Cutting a C₁₃H₁₃ cation with one hexagon into fragments: lower bounds in the extended Hubbard model

The neutral parent is C₁₃H₁₃, with the SMILES [CH2]C(=Cc1ccccc1)C(=C)C=C. Its 13 carbons, numbered in that order, have one π orbital each, and the 13 bonds are 1–2–…–9, 10–11, 12–13, 2–10, 4–9 and 10–12. The Hamiltonian is H = −t Σ hᵢⱼ + U Σ nᵢ↑nᵢ↓ + V Σ (nᵢ − 1)(nⱼ − 1), where hᵢⱼ = Σσ (c†ᵢσ cⱼσ + h.c.) hops along a bond. Here t = 1, U = 6 and V = 1.5 on the bonds, so energies are in units of t.

We bound E₀, the lowest energy of this finite lattice model with 12 π electrons, using interacting pieces of at most six atoms.

Bounds are rounded outwards (lower ones down, upper ones up). Gaps and percentages come from the printed numbers.

From above, the best determinant found, which breaks spin symmetry with |n↑ − n↓| up to 0.91, gives −6.476 and a matrix-product state of bond dimension 200 gives E₀ ≤ −8.271, with a hopping energy of −12.5. For a lower bound, put xᵢ = nᵢ − 1 and qᵢ = xᵢ²/2. Since Σxᵢ = −1, the on-site terms equal 6Σqᵢ − 3, and any multiple μ(Σxᵢ + 1) can be subtracted. If H is cut into pieces, E₀ is at least the sum of their lowest eigenvalues, each taken over all electron numbers N and spins S (Anderson's bound).

Start with the bonds. Each term is shared equally among those of the 13 pieces that contain it. Here μ = −3. Like pieces share a row.

piece | how many | N, S | energy ≥
−h₁₂ + 6q₁ + 2q₂ + 3x₁ + x₂ + (3/2)x₁x₂ | 2 | 2, 0 | −1.395
−h₂₃ + 2q₂ + 3q₃ + x₂ + (3/2)x₃ + (3/2)x₂x₃ | 5 | 2, 0 | −1.599
−h₂,₁₀ + 2(q₂ + q₁₀) + x₂ + x₁₀ + (3/2)x₂x₁₀ | 1 | 2, 0 | −1.766
−h₅₆ + 3(q₅ + q₆) + (3/2)(x₅ + x₆) + (3/2)x₅x₆ | 4 | 2, 0 | −1.387
−h₁₂,₁₃ + 3q₁₂ + 6q₁₃ + (3/2)x₁₂ + 3x₁₃ + (3/2)x₁₂x₁₃ | 1 | 2, 0 | −1.120

So E₀ ≥ −2×1.395 − 5×1.599 − 1.766 − 4×1.387 − 1.120 = −19.219. The pieces' ground states disagree: ⟨q₁₂⟩ is 0.131 in {12, 13} but 0.199 in {10, 12} (the symmetry-averaged trial state has 0.085). Moving a little of a term to the piece where it contributes the higher energy raises the sum.

The next table tunes the shares, then adds a free-electron piece that spans the whole graph (its minimum is −Σ|one-electron levels|), and then lets overlapping pieces trade terms Sᵢ·Sⱼ, xᵢxⱼ and longer hops that cancel in the sum. Each entry has its own tuned μ. A piece that lies inside a larger one is dropped. A linking piece is a bond that those rings miss, with its neighbours if that makes at most six.

pieces | how many | atoms in each | equal | tuned | free piece | trades | gap/hopping energy | seconds
bonds | 13 | 2 | −19.148 | −18.699 | −13.969 | −13.969 | 46% | 2.6
stars (an atom and its neighbours) | 10 | 3–4 | −11.373 | −9.944 | −9.944 | −9.896 | 13% | 4.6
connected triples | 16 | 3 | −12.615 | −11.376 | −11.241 | −11.029 | 22% | 5.8
hexagons with linking pieces | 5 | 5–6 | −9.921 | −8.836 | −8.836 | −8.713 | 3.5% | 20
connected sets of four | 21 | 4 | −12.025 | −9.606 | −9.606 | −9.463 | 9.5% | 19
bonds with all their neighbours | 10 | 4–6 | −10.738 | −9.256 | −9.256 | −9.099 | 6.6% | 18

For the hexagons with linking pieces, the three steps remove 66%, 0% and 7% of the equal shares' gap.

Here is a whole certificate on the hexagons with linking pieces, with the shares from the column “tuned” rounded. Here μ = −1.9, which leaves a constant of −1.1. A piece's slack is its mean in the trial state less its bound.

piece | copies | N, S | energy ≥ | slack
−0.45h₁₂ − 0.4h₂₃ − 0.2h₂,₁₀ − 0.15h₃₄ + 2.5q₁ + 2.05q₂ + 1.7q₃ + 0.45q₄ + 0.3q₁₀ + 0.8x₁ + 0.6x₂ + 0.55x₃ + 0.25x₄ + 0.1x₁₀ + 0.55x₁x₂ + 0.45x₂x₃ + 0.25x₂x₁₀ + 0.4x₃x₄ | 1 | 4, 0 | −0.750 | 0.092
−0.55h₁₂ − 0.4h₂₃ − 0.5h₂,₁₀ − 0.35h₁₀,₁₁ − 0.15h₁₀,₁₂ + 3.5q₁ + 3.05q₂ + 0.85q₃ + 2q₁₀ + 2.05q₁₁ + 0.25q₁₂ + 1.1x₁ + 0.95x₂ + 0.3x₃ + 0.65(x₁₀ + x₁₁) + 0.1x₁₂ + 0.95(x₁x₂ + x₂x₁₀) + 0.45x₂x₃ + 0.35x₁₀x₁₁ + 0.15x₁₀x₁₂ | 1 | 5, 1/2 | −1.130 | 0.114
−0.2h₂₃ − 0.85h₃₄ − 0.45(h₄₅ + h₄₉) + 0.45q₂ + 3.45q₃ + 3.65q₄ + 0.6(q₅ + q₉) + 0.25x₂ + 1.05x₃ + 0.9x₄ + 0.2(x₅ + x₉) + 0.6x₂x₃ + 1.1x₃x₄ + 0.5(x₄x₅ + x₄x₉) | 1 | 4, 1 | −1.323 | 0.243
−0.3h₂,₁₀ − 0.65h₁₀,₁₁ − 0.85h₁₀,₁₂ − h₁₂,₁₃ + 0.45q₂ + 3.7q₁₀ + 3.95q₁₁ + 5.75q₁₂ + 6q₁₃ + 0.1x₂ + 1.15x₁₀ + 1.25x₁₁ + 1.8x₁₂ + 1.9x₁₃ + 0.3x₂x₁₀ + 1.15x₁₀x₁₁ + 1.35x₁₀x₁₂ + 1.5x₁₂x₁₃ | 1 | 5, 1/2 | −1.663 | 0.092
−0.55(h₄₅ + h₄₉) − (h₅₆ + h₆₇ + h₇₈ + h₈₉) + 1.9q₄ + 5.4(q₅ + q₉) + 6(q₆ + q₇ + q₈) + 0.75x₄ + 1.7(x₅ + x₉) + 1.9(x₆ + x₇ + x₈) + x₄x₅ + x₄x₉ + 1.5(x₅x₆ + x₆x₇ + x₇x₈ + x₈x₉) | 1 | 5, 1/2 | −2.917 | 0.071

So E₀ ≥ −1.1 − 0.750 − 1.130 − 1.323 − 1.663 − 2.917 = −8.883. The slacks add up to 0.612, which is this certificate's gap, and 40% of that lies in the piece on {2, 3, 4, 5, 9}. The best entry in the table of all the cuts gives −8.713 ≤ E₀ ≤ −8.271.